Temple's inequality for a quadratic-plus-quartic potential in five dimensions

(a) A particle in five dimensions has H = −∇² + V with V = 9r⁴ − r²/4 (ħ²/2m = 1). E₀ is its lowest energy. Enclose E₀ from the mean and variance of H in simple states, with a proved bound on the next level.
(b) E₀ is its lowest energy with angular momentum ℓ = 1. The rest is as in (a).
(c) E₀ is its lowest energy with angular momentum ℓ = 2. The rest is as in (a).

Bounds are rounded outwards (lower ones down, upper ones up). Gaps and percentages come from the rounded numbers as printed.

(a) The ground state has no node, so work among radial states. Here ∇²ψ = ψ″ + 4ψ′/r, with weight r⁴.

Let E₁ be the next level in this sector. The harmonic potential V₀ = 16r² has levels eₙ = 4(4n + 5). Since
  V − V₀ + 59/8 = 9r⁴ − 65r²/4 + 59/8 = 9(r² − 65/72)² + 23/576 ≥ 0
min–max gives E₁ ≥ 36 − 59/8 = 229/8.

If E₁ ≥ ρ, then (H − E₀)(H − ρ) ≥ 0, so a state of mean energy η < ρ and variance σ² gives Temple's bounds η − σ²/(ρ − η) ≤ E₀ ≤ η. Take ρ = 229/8.

For ψ = φ = e^(−2r²), (H − 20)ψ = (9r⁴ − 65r²/4)φ. Averaging over the normalized φ², ⟨rⁿ⁺²⟩/⟨rⁿ⟩ = (n + 5)/8, so ⟨r²⟩ = 5/8, ⟨r⁴⟩ = 35/64, ⟨r⁶⟩ = 315/512 and ⟨r⁸⟩ = 3465/4096. Then
  (ψ, (H − 20)ψ) = ⟨9r⁴ − 65r²/4⟩ = 315/64 − 325/32 = −335/64
  ‖(H − 20)ψ‖² = ⟨81r⁸ − 585r⁶/2 + 4225r⁴/16⟩ = 280665/4096 − 184275/1024 + 147875/1024 = 135065/4096
so η = 20 − 335/64 = 945/64 and σ² = 135065/4096 − (335/64)² = 2855/512. Thus E₀ ≥ 945/64 − (2855/512)/(229/8 − 945/64) > 14.36.

So 14.36 ≤ E₀ ≤ 14.77, a gap of 2.8% of the zero-point energy (14.6). Numerically (uncertified) E₀ ≈ 14.625. On the same scale the lower bound misses it by 1.8%, and the upper by 0.99%. With the numerical E₁ ≈ 33.12 for ρ, this state would give about 14.462 (uncertified).

(b) Writing ψ = rYf(r), with Y a spherical harmonic, makes f a radial function in 7 dimensions, with ∇²f = f″ + 6f′/r and weight r⁶.

The harmonic potential V₀ = 25r² has levels eₙ = 5(4n + 7). Since
  V − V₀ + 71/4 = 9r⁴ − 101r²/4 + 71/4 = 9(r² − 101/72)² + 23/576 ≥ 0
min–max gives E₁ ≥ 55 − 71/4 = 149/4.

Take ρ = 149/4.

For f = φ = e^(−9r²/4), (H − 63/2)f = (9r⁴ − 41r²/2)φ. Averaging over the normalized φ², ⟨rⁿ⁺²⟩/⟨rⁿ⟩ = (n + 7)/9, so ⟨r²⟩ = 7/9, ⟨r⁴⟩ = 7/9, ⟨r⁶⟩ = 77/81 and ⟨r⁸⟩ = 1001/729. Then
  (f, (H − 63/2)f) = ⟨9r⁴ − 41r²/2⟩ = 7 − 287/18 = −161/18
  ‖(H − 63/2)f‖² = ⟨81r⁸ − 369r⁶ + 1681r⁴/4⟩ = 1001/9 − 3157/9 + 11767/36 = 3143/36
so η = 63/2 − 161/18 = 203/9 and σ² = 3143/36 − (161/18)² = 1183/162. Thus E₀ ≥ 203/9 − (1183/162)/(149/4 − 203/9) = 11669/529 > 22.05.

So 22.05 ≤ E₀ ≤ 22.56, a gap of 2.3% of the height above the bottom of the well (22.3). Numerically (uncertified) E₀ ≈ 22.347. On the same scale the lower bound misses it by 1.3%, and the upper by 0.96%. With the numerical E₁ ≈ 42.68 for ρ, this state would give about 22.193 (uncertified).

(c) Writing ψ = r²Yf(r), with Y a spherical harmonic, makes f a radial function in 9 dimensions, with ∇²f = f″ + 8f′/r and weight r⁸.

The harmonic potential V₀ = 25r² has levels eₙ = 5(4n + 9). Since
  V − V₀ + 71/4 = 9r⁴ − 101r²/4 + 71/4 = 9(r² − 101/72)² + 23/576 ≥ 0
min–max gives E₁ ≥ 65 − 71/4 = 189/4.

Take ρ = 189/4.

For f = φ = e^(−9r²/4), (H − 81/2)f = (9r⁴ − 41r²/2)φ. Averaging over the normalized φ², ⟨rⁿ⁺²⟩/⟨rⁿ⟩ = (n + 9)/9, so ⟨r²⟩ = 1, ⟨r⁴⟩ = 11/9, ⟨r⁶⟩ = 143/81 and ⟨r⁸⟩ = 715/243. Then
  (f, (H − 81/2)f) = ⟨9r⁴ − 41r²/2⟩ = 11 − 41/2 = −19/2
  ‖(H − 81/2)f‖² = ⟨81r⁸ − 369r⁶ + 1681r⁴/4⟩ = 715/3 − 5863/9 + 18491/36 = 3619/36
so η = 81/2 − 19/2 = 31 and σ² = 3619/36 − (19/2)² = 185/18. Thus E₀ ≥ 31 − (185/18)/(189/4 − 31) = 3553/117 > 30.36.

So 30.36 ≤ E₀ ≤ 31.00, a gap of 2.1% of the height above the bottom of the well (30.8). Numerically (uncertified) E₀ ≈ 30.795. On the same scale the lower bound misses it by 1.4%, and the upper by 0.67%. With the numerical E₁ ≈ 52.68 for ρ, this state would give about 30.526 (uncertified).